First stop band for sound in a laminate of four layers

Longitudinal waves cross an infinite laminate of period 1, obeying −(p u′)′ = λ w u with λ = (2πν)². Its layers have thicknesses d = 0.1, 0.5, 0.2 and 0.2, moduli p = 10, 4, 20 and 5, and densities w = 8, 1, 3 and 1.5. Bound the frequencies ν₁ and ν₂ at the edges of the first gap.

Bounds are rounded outwards (lower ones down, upper ones up). Percentages come from the printed numbers, and those after “at least” are rounded down.

The edges are the two lowest antiperiodic eigenvalues λⱼ = 1/xⱼ, and by Hadamard's theorem the period's transfer matrix has (2 + tr T)/4 = Π(1 − λxⱼ). A layer with r = d/p, m = wd and φ² = λrm multiplies (u, pu′) by [[cos φ, r sin φ/φ], [−λm sin φ/φ, cos φ]]. The running product T is a power series with exact rational coefficients, shown here cut short and rounded:

through layer | r | m | T₁₁ | T₁₂ | T₂₁ | T₂₂
1 | 0.01 | 0.8 | 1 − 0.004λ + 2.6667×10⁻⁶λ² | 0.01 − 1.3333×10⁻⁵λ | −0.8λ + 0.0010667λ² | 1 − 0.004λ + 2.6667×10⁻⁶λ²
2 | 0.125 | 0.5 | 1 − 0.13525λ + 0.0014654λ² | 0.135 − 0.0021279λ | −1.3λ + 0.033275λ² | 1 − 0.04025λ + 0.00034918λ²
3 | 0.01 | 0.6 | 1 − 0.15125λ + 0.0022184λ² | 0.145 − 0.0029454λ | −1.9λ + 0.118925λ² | 1 − 0.12425λ + 0.0018292λ²
4 | 0.04 | 0.3 | 1 − 0.23325λ + 0.0080409λ² | 0.185 − 0.0088654λ | −2.2λ + 0.1763λ² | 1 − 0.17375λ + 0.0035513λ²

The full, unrounded product has
(2 + tr T)/4 ≈ 1 − 0.10175 λ + 0.002898057 λ² − 2.951210×10⁻⁵ λ³ + 1.522597×10⁻⁷ λ⁴ − 4.774849×10⁻¹⁰ λ⁵ + …

The xⱼ are the Green's operator's eigenvalues, all positive, and Newton's identities give its traces sₙ = Σ xⱼⁿ:
s₁ = Σr Σm/4 = 0.185×2.2/4 = 0.10175
s₂ ≈ 0.10175 s₁ − 0.002898057 × 2 ≈ 0.004556949
s₃ ≈ 0.10175 s₂ − 0.002898057 s₁ + 2.951210×10⁻⁵ × 3 ≈ 0.0002573286
s₄ ≈ 0.10175 s₃ − 0.002898057 s₂ + 2.951210×10⁻⁵ s₁ − 1.522597×10⁻⁷ × 4 ≈ 1.537070×10⁻⁵
s₅ ≈ 0.10175 s₄ − 0.002898057 s₃ + 2.951210×10⁻⁵ s₂ − 1.522597×10⁻⁷ s₁ + 4.774849×10⁻¹⁰ × 5 ≈ 9.395959×10⁻⁷

Since x₁ ≤ s₁, ν₁ ≥ 0.498 (Lyapunov, Krein). The ratio sₙ/sₙ₋₁ bounds x₁ from below, being a weighted mean of the xⱼ. Likewise the roots of (s₃ − xs₂)(s₅ − xs₄) = (s₄ − xs₃)² are Ritz values, and bound x₁ and x₂ from below. From these s₂ to s₅, x² − 0.0853146x + 0.00144465 ≈ 0, so x₁ ≥ 0.062022 and x₂ ≥ 0.0232. Each leaves less of s₅ for the other: x₁⁵ + x₂⁵ ≤ s₅, with x₂ ≤ x₁, gives x₁ ≤ 0.062225 and x₂ ≤ 0.0294. The exact traces confirm all four. Without rounding, in terms of ν = 1/(2π√x), and ending at other traces, against a true gap of about 0.3546 (uncertified, from the roots of 2 + tr T):

last trace | ν₁ | ν₂ | share of the gap proved
1 | ≥ 0.498 | ≥ 0.705 | none
2 | [0.612, 0.753] | ≥ 0.728 | none
3 | [0.631, 0.670] | ≥ 0.771 | 28.5%
4 | [0.636, 0.647] | [0.825, 1.475] | 50.2%
5 | [0.6380, 0.6391] | [0.928, 1.043] | 81.5%
6 | [0.638308, 0.638386] | [0.977, 1.001] | 95.5%
7 | [0.6383301, 0.6383361] | [0.9900, 0.9944] | 99.2%
8 | [0.6383319, 0.6383324] | [0.99238, 0.99322] | 99.8%
9 | [0.6383320, 0.6383321] | [0.99283, 0.99300] | 99.97%

Nine traces take 33 ms and forbid 0.6383321 < ν < 0.99283, a band 43% as wide as its central frequency. By their upper bounds, the two edges supply at least 61% and 25% of s₁, and 93% and 6.5% of s₃. The travel time is Σ√(rm) ≈ 0.08944 + 0.2500 + 0.07746 + 0.1095, so Bragg's condition gives ν ≈ 0.950, inside the gap.